Ground-state energy of a 6:1 mixture of point ions with Z = 1 and 3 in 3 dimensions

Classical point ions of the species P and Q, with charges Z = 1 and 3, fill space in the proportions 6:1. The pair energy is Z_i Z_j/r. A rigid background of charge density −1 neutralizes them, so a formula unit takes the volume 9. Bound E₀, the infimum of the energy per formula unit P₆Q over all periodic arrangements, with any cell.

Bounds are rounded outwards (lower ones down, upper ones up). Gaps and other differences come from the printed bounds.

Spread each charge over a ball of radius a. That can only lower the repulsions, and the smeared system's field energy is nonnegative. Undoing the self-energy and the change in the background's attraction leaves −3Z²/(5a) − 2πZa²/5 per particle (Onsager, Lieb and Narnhofer). With one radius for all, the best volume is ΣZ²/ΣZ = 15/9, so a = 0.7355 and E₀ ≥ −18.355 (bounds use the unrounded a). It's better to let each cover just the background that it neutralizes, which gives −0.9Z²/a:
species | a | bound per particle | number
P | 0.62035 | −1.450793 | 6
Q | 0.89470 | −9.053312 | 1
The sum is E₀ ≥ −17.7581.

Neutral crystals can coexist as thick slabs, and their energies add. The table gives Ewald energies per particle. It has the pure crystals and the best compounds tried (overall or for this composition), whose free parameters are tuned within a range.
formula | structure type | if unmixed | change | value, at most
P | bcc | – | – | −1.444230
Q | bcc | – | – | −9.012363
PQ | CsCl | −5.228297 | 0.0021 | −5.226245
PQ₂ | MoSi₂ (c/a = 3.48) | −6.489652 | 0.0016 | −6.488032
P₅Q | CaCu₅ (c/a = 0.71) | −2.705586 | −0.0021 | −2.707682
P₆Q | CaB₆ | −2.525392 | 0.12 | −2.404920
P₁₃Q | NaZn₁₃ | −1.984811 | 0.00018 | −1.984636
The lowest combination with the right composition is P + P₅Q, with E ≤ −17.6903. Here P₅Q is P6/mmm with a = 2.356 and c/a = 0.706, Q at (0, 0, 0), P at (1/3, 2/3, 0) and (1/2, 0, 1/2). This state is 0.0678 above the better smearing bound. Overlaps account (from unrounded values) for 17.5% (P–P), 6.8% (P–Q) and 0.6% (Q–Q), and field energy for the rest.

More generally, replace each pair energy by a smooth h_ij(r) that is no larger. If the matrix of Fourier transforms ĥ_ij(k) is positive semidefinite, the sum of h over all pairs and self-pairs is a sum of squares over k, so keeping k = 0 alone gives E₀ ≥ [Σ n_i n_j ∫(h_ij − v_ij)/9 − Σ n_i h_ii(0)]/2, where n = 6, 1 and v_ij is the true pair energy. A semidefinite program takes h_ij as a Gaussian-smoothed pair energy plus a polynomial in r² times a Gaussian, and interval arithmetic verifies it. Its dual is the relaxed optimum, a set of neighbour shells (uncertified, and counted only above 0.02 neighbours) that no crystal need have. The uniform balls aren't among these functions, which is why a low degree can do worse. The table has the nearest shell of each kind of pair. Gaps are relative to the size of the upper bound.
method | P around P | Q around P | Q around Q | lower bound | gap | seconds (per Gaussian width)
one radius | – | – | – | −18.355 | 3.8% | –
own radii | – | – | – | −17.7581 | 0.38% | –
degree 3 | 17.9 at 1.21 | – | 17.3 at 1.71 | −17.863 | 0.98% | 0.2
degree 7 | 9.37 at 1.14 | 3 at 1.41 | 2.55 at 1.68 | −17.7388 | 0.27% | 0.3
degree 15 | 8.71 at 1.14 | 3.28 at 1.41 | 1 at 1.67 | −17.7309 | 0.23% | 0.7
degree 25 | 8.63 at 1.14 | 3.33 at 1.41 | 0.79 at 1.67 | −17.7305 | 0.23% | 0.9
So −17.7305 ≤ E₀ ≤ −17.6903. For comparison, P has 8 P around P at 1.09; P₅Q has 4.8 P around P at 1.07, 1.2 Q around P at 1.36 and 2 Q around Q at 1.66.

Do the species mix? For one species with Z = 1 at density 1, the same method proves an energy ε of at least −1.448107 per particle. By scaling, a fully separated state, whatever its crystals, has E ≥ Σ n Z^(5/3) ε ≥ −17.7252, and the pure crystals above give E ≤ −17.6777. No trial state here is below −17.7252, so the bounds only show that mixing saves at most 0.0528 per formula unit.